A quantum dot of 20 unit cubes in four layers

Layer 1:
· · · · ·
· A · · ·
· B · · ·
· · · · ·

Layer 2:
· · · · ·
C D E F ·
G H · · ·
I J · · ·

Layer 3:
· · · · ·
· K L M ·
· N O P Q
· R · · ·

Layer 4:
· S · · ·
· T · · ·
· · · · ·
· · · · ·

Layers are stacked along z, with x to the right and y up the page. Bound the lowest eigenvalue λ of the continuum −∇² in the union of A to T, with ψ = 0 on its surface. Which shared faces matter most to the lower bound?

Bounds are rounded outwards (lower ones down, upper ones up). Gaps and losses come from the printed bounds.

Enlarging the dot lowers λ, so the enclosing 5×4×4 box gives λ ≥ π²(1/25 + 1/16 + 1/16) ≥ 1.628. The ball of the same volume 20, with a radius just under 1.6839, lies lower too (Faber–Krahn), so λ ≥ π²/1.6839² ≥ 3.480. Along a wall-to-wall chord of length ℓ, the kinetic energy is at least π²/ℓ² per unit probability. Summed over the axis-parallel chords through a point, 1/ℓ² is 1/16 + 1/16 + 1/9 = 17/72 in D; 1/16 + 1/9 + 1/9 = 41/144 in K and N; 1/9 + 1/9 + 1/4 = 17/36 in H; 1/9 + 1/4 + 1/4 = 11/18 in J, L and M; 1/16 + 1/9 + 1 = 169/144 in C; 1/16 + 1/4 + 1 = 21/16 in A, E, F, O, P and T; and no less in B, G, I, Q, R and S. So λ ≥ 17π²/72 ≥ 2.330.

A plane section, which costs at least its own lowest level (certified separately), can replace two of the chords. Each cube then pays for its section and for the chord normal to it.

normal | sections and their lower bounds | a cheapest cube | λ ≥
x | ABDHJKNRST 2.67; ELO, FMP 9.58; CGI 10.96; Q 19.73 | D: 2.67 + π²/16 | 3.28
y | ACDEFKLMT 3.27; BGHNOPQ 7.66; IJR 9.58; S 19.73 | C: 3.27 + π²/9 | 4.36
z | KLMNOPQR 3.41; CDEFGHIJ 3.47; AB, ST 12.33 | K: 3.41 + π²/16 | 4.02

The inscribed 1×2×3 box ABDHKN gives λ ≤ 49π²/36 ≤ 13.44. A better trial state mixes the normalized ground states of four boxes, each extended by zero: u₁ on ABDHKN (1×2×3, level 13.44), u₂ on CDGHIJ (2×3×1, level 13.44), u₃ on DEFKLM (3×1×2, level 13.44) and u₄ on KLMNOP (3×2×1, level 13.44). Where they overlap, (∫uᵢuⱼ, ∫∇uᵢ·∇uⱼ) is (0.348, 1.63) for u₁u₂; (0.174, 0.812) for u₁u₃; (0.128, 0.598) for u₁u₄; (0.0400, 0.00308) for u₂u₃; (0.360, 2.18) for u₃u₄. These are rounded to the safe side, and ψ = 10u₁ + 8u₂ + 8u₃ + 7u₄ has ∫ψ² ≥ 423.88 and ∫|∇ψ|² ≤ 4441.87424, so λ ≤ 10.48.

Hersch's method gives each shared face its own number p, and adds p∫ψ² over that face to the energy on one side and −p∫ψ² on the other, which changes nothing in total. Each cube then separates into intervals with these Robin coefficients at their ends (∞ at walls), and λ is at least the lowest cube's level. The table gives each interval's two coefficients and its ground state, with rounded constants and coordinates measured within the cube, and adds up the exact levels, each rounded down.

cube | x ends: ground state | y | z | level ≥
A | (∞, ∞): sin(πx) | (−0.1, ∞): sin(1.50(1−y)) | (∞, −2.2): sinh(2.14z) | 9.86 + 2.26 − 4.58 = 7.54
B | (∞, ∞): sin(πx) | (∞, 0.1): sin(1.63y) | (∞, −2.3): sinh(2.25z) | 9.86 + 2.66 − 5.06 = 7.46
C | (∞, −2): sinh(1.92x) | (−0.4, ∞): sin(1.26(1−y)) | (∞, ∞): sin(πz) | −3.67 + 1.59 + 9.86 = 7.78
D | (2, 1.6): cos(1.65x − 0.88) | (0.3, ∞): sin(1.74(1−y)) | (2.2, 0.4): sin(1.32z + 0.54) | 2.72 + 3.03 + 1.75 = 7.50
E | (−1.6, 1.3): cosh(1.61(1−x) + 1.1) | (∞, ∞): sin(πy) | (∞, −0.9): sin(0.542z) | −2.61 + 9.86 + 0.29 = 7.54
F | (−1.3, ∞): sinh(0.978(1−x)) | (∞, ∞): sin(πy) | (∞, −1.4): sinh(1.14z) | −0.96 + 9.86 − 1.31 = 7.59
G | (∞, −2): sinh(1.92x) | (1.2, 0.4): cos(1.14y − 0.81) | (∞, ∞): sin(πz) | −3.67 + 1.31 + 9.86 = 7.50
H | (2, ∞): sin(2.29(1−x)) | (1.4, −0.3): sin(0.702y + 0.46) | (2.3, 0.3): sin(1.29z + 0.51) | 5.23 + 0.49 + 1.66 = 7.38
I | (∞, −1.5): sinh(1.29x) | (∞, −1.2): sinh(0.790y) | (∞, ∞): sin(πz) | −1.66 − 0.63 + 9.86 = 7.57
J | (1.5, ∞): sin(2.17(1−x)) | (∞, −1.4): sinh(1.14y) | (∞, 1): sin(2.03z) | 4.72 − 1.31 + 4.11 = 7.52
K | (∞, 0.8): sin(1.96x) | (0.2, ∞): sin(1.69(1−y)) | (−0.4, 2.9): sin(0.845(1−z) + 0.28) | 3.83 + 2.85 + 0.71 = 7.39
L | (−0.8, 1.5): sinh(0.638(1−x) + 0.45) | (0.8, ∞): sin(1.96(1−y)) | (0.9, ∞): sin(1.99(1−z)) | −0.41 + 3.83 + 3.97 = 7.39
M | (−1.5, ∞): sinh(1.29(1−x)) | (1.3, ∞): sin(2.12(1−y)) | (1.4, ∞): sin(2.15(1−z)) | −1.66 + 4.49 + 4.61 = 7.44
N | (∞, 1.7): sin(2.22x) | (1.7, −0.2): sin(0.871y + 0.47) | (−0.3, ∞): sin(1.35(1−z)) | 4.94 + 0.75 + 1.82 = 7.51
O | (−1.7, 1.3): cosh(1.72(1−x) + 0.99) | (∞, −0.8): sin(0.759y) | (∞, ∞): sin(πz) | −2.95 + 0.57 + 9.86 = 7.48
P | (−1.3, 3.5): sinh(1.19(1−x) + 0.35) | (∞, −1.3): sinh(0.978y) | (∞, ∞): sin(πz) | −1.41 − 0.96 + 9.86 = 7.49
Q | (−3.5, ∞): sinh(3.49(1−x)) | (∞, ∞): sin(πy) | (∞, ∞): sin(πz) | −12.21 + 9.86 + 9.86 = 7.51
R | (∞, ∞): sin(πx) | (∞, −1.7): sinh(1.55y) | (−1, ∞): (1−z) | 9.86 − 2.42 = 7.44
S | (∞, ∞): sin(πx) | (−3.5, ∞): sinh(3.49(1−y)) | (∞, ∞): sin(πz) | 9.86 − 12.21 + 9.86 = 7.51
T | (∞, ∞): sin(πx) | (∞, 3.5): sin(2.52y) | (−2.9, ∞): sinh(2.88(1−z)) | 9.86 + 6.34 − 8.31 = 7.89

Hence λ ≥ 7.38, set by H, which beats the planes' 4.36. Subdividing tightens this. Each row below uses the optimal p on its grid for the lower bound, and Rayleigh–Ritz with piecewise triquadratic functions for the upper one. Graded parts grow as 1:3:5 from both ends.

parts per side | numbers p | functions | lower | upper | gap/upper | time
1 | 28 | 57 | 7.47 | 8.98 | 17% | 10 ms
2 equal | 352 | 819 | 7.85 | 8.78 | 11% | 70 ms
4 equal | 3328 | 8295 | 8.23 | 8.68 | 5.2% | 1.0 s
4 graded | 3328 | 8295 | 8.34 | 8.65 | 3.6% | 0.7 s
6 graded | 11808 | 30107 | 8.47 | 8.63 | 1.9% | 8.8 s

The undivided cubes give 7.476 with optimal p. Here one face at a time is held at p = 0, a plain Neumann cut, and the others are re-optimized.

face | size of its best p | λ ≥ | loss
G–H | 2.02 | 6.690 | 0.786
C–D | 2.07 | 7.095 | 0.381
N–O | 1.68 | 7.111 | 0.365
B–H | 2.29 | 7.113 | 0.363
D–E | 1.61 | 7.152 | 0.324
A–D | 2.23 | 7.162 | 0.314
H–J | 1.42 | 7.289 | 0.187
K–T | 2.97 | 7.303 | 0.173
K–L | 0.81 | 7.353 | 0.123
N–R | 1.69 | 7.360 | 0.116
E–L | 0.91 | 7.376 | 0.100
L–O | 0.84 | 7.390 | 0.086
I–J | 1.48 | 7.420 | 0.056
D–K | 0.43 | 7.423 | 0.053

No other face costs more than the last row. The largest p, 3.51 at P–Q (tied with one other), isn't the most needed: its two cubes hold 0.2% of the best trial state, and those of G–H hold 28%.